Effective mass along ∇z from the ground state's density, in a tetragonal lattice with space group P4₁

In the infinite continuum, H = −∇² + (∇²√ρ)/√ρ has ground state √ρ, where

ρ = 1 − 0.4 C₁ + 0.35 C₂
C₁ = sin x sin z − sin y cos z
C₂ = sin(x + y) sin z + sin(x − y) cos z

The coordinates are the phases of the reciprocal basis vectors, in which ∇² = ∂x² + ∂y² + 0.75∂z². For small k along ∇z the lowest band is φ|k|². Bound φ = m/m*, which is also a mean-field condensate's superfluid fraction at this density.

Bounds are rounded outwards (lower ones down, upper ones up). Percentages come from the printed numbers.

For periodic u, the state √ρ exp(iκ(z + u)) has energy κ²J, where J = ⟨ρ|∇(z + u)|²⟩ is a mean over the cell. The best u is exact to order κ², so φ = min J/0.75. Subdividing the cell proves 0.13 ≤ ρ ≤ 1.87, so φ ≥ 0.13. By Cauchy–Schwarz, any conserved current also gives a lower bound. A uniform one gives φ ≥ 1/⟨1/ρ⟩ ≥ 0.80, and straight streamlines (Leggett) the mean of each line's harmonic mean, φ ≥ 0.83. At fixed z, ρ averages to 1, so no u(z) improves on φ ≤ 1.

Any u has a residual r = ∇·ρ∇(z + u), and correcting it would lower J by exactly ⟨r (−∇·ρ∇)⁻¹ r⟩. Replacing ρ there by its extremes puts the minimum between J − R/0.13 and J − R/1.87, where R = ⟨r (−∇²)⁻¹ r⟩. These twelve waves are needed, with −∇²f = tf:

wave | t | mean square
f₁ = sin x cos z + sin y sin z | 1.75 | 1/2
f₂ = sin(x + y) cos z − sin(x − y) sin z | 2.75 | 1/2
f₃ = cos x + cos y | 1 | 1
f₄ = cos x cos 2z − cos y cos 2z | 4 | 1/2
f₅ = cos x sin 2z − cos y sin 2z | 4 | 1/2
f₆ = cos(2x − y) + cos(x + 2y) | 5 | 1
f₇ = sin x sin y cos 2z | 5 | 1/8
f₈ = cos 2x cos 2z − cos 2y cos 2z | 7 | 1/2
f₉ = cos 2x sin 2z − cos 2y sin 2z | 7 | 1/2
f₁₀ = cos(2x + y) sin 2z − cos(x − 2y) sin 2z | 8 | 1/2
f₁₁ = cos(2x − y) cos 2z − cos(x + 2y) cos 2z | 8 | 1/2
f₁₂ = sin 2x sin 2y sin 2z | 11 | 1/8

∇z·∇C₁ = 0.75 f₁ and ∇z·∇C₂ = 0.75 f₂. So u = 0 has r = −0.3 f₁ + 0.2625 f₂ and R = 0.3²×(1/2)/1.75 + 0.2625²×(1/2)/2.75 ≈ 0.03824, giving 0.607 ≤ φ ≤ 0.973, which gains nothing from below. Next vary u in f₁ and f₂.

−∇·(C₁∇f₁) = −(5/2) f₇ − (7/8) f₉
−∇·(C₂∇f₁) = −(3/8) f₄ − (3/8) f₅ − (1/2) f₆ − (7/8) f₁₀ − (7/8) f₁₁
−∇·(C₁∇f₂) = −(1/4) f₃ − (5/8) f₄ − (5/8) f₅ + (3/4) f₆ − (9/8) f₁₀ − (9/8) f₁₁
−∇·(C₂∇f₂) = −(7/4) f₈ + (11/4) f₁₂

With coefficients c₁ and c₂, J = 0.75 + 0.3 c₁ − 0.2625 c₂ + 0.875 c₁² + 1.375 c₂². Near its minimum, u = −0.17 f₁ + 0.1 f₂ has J ≈ 0.7118 and
r = −0.0025 f₁ − 0.0125 f₂ − 0.01 f₃ − 0.0473125 f₄ − 0.0473125 f₅ + 0.00025 f₆ + 0.17 f₇ + 0.06125 f₈ + 0.0595 f₉ − 0.0970625 f₁₀ − 0.0970625 f₁₁ − 0.09625 f₁₂.
Then R ≈ 0.00322 (its largest parts being 22% from f₇, 18% from f₁₀ and 18% from f₁₁), so 0.916 ≤ φ ≤ 0.947. The best u has the symmetry of ∇z·∇ρ, and all such waves up to a cutoff give:

symmetrized waves in u | J/0.75 ≤ | φ ≥ | φ ≤ | width/(1 − φ) | time
6 with t ≤ 2.75 | 0.949 | 0.917 | 0.947 | 53% | 0.6 ms
15 with t ≤ 5 | 0.948 | 0.926 | 0.946 | 35% | 0.5 ms
35 with t ≤ 9.75 | 0.9446 | 0.9395 | 0.9442 | 8.3% | 0.6 ms
84 with t ≤ 16.75 | 0.9438 | 0.9426 | 0.9437 | 1.9% | 1 ms
198 with t ≤ 29 | 0.94359 | 0.94340 | 0.94358 | 0.32% | 2 ms
438 with t ≤ 51.75 | 0.943554 | 0.943532 | 0.943553 | 0.037% | 10 ms

So 1.059823 ≤ m*/m ≤ 1.059848. Second order in ρ − 1 gives 1 − 0.03824/0.75, which is provably too high, by about 9.7% of 1 − φ. Along ∇x, φ lies in [0.9498, 0.9500], so that direction is lighter.

Changing the modulation gives:

ρ | second order | certified φ
1 − 0.2 C₁ + 0.175 C₂ | 0.9873 | [0.9869, 0.9870]
1 + 0.35 C₂ | 0.9833 | [0.9828, 0.9829]
1 − 0.4 C₁ | 0.9657 | [0.9642, 0.9643]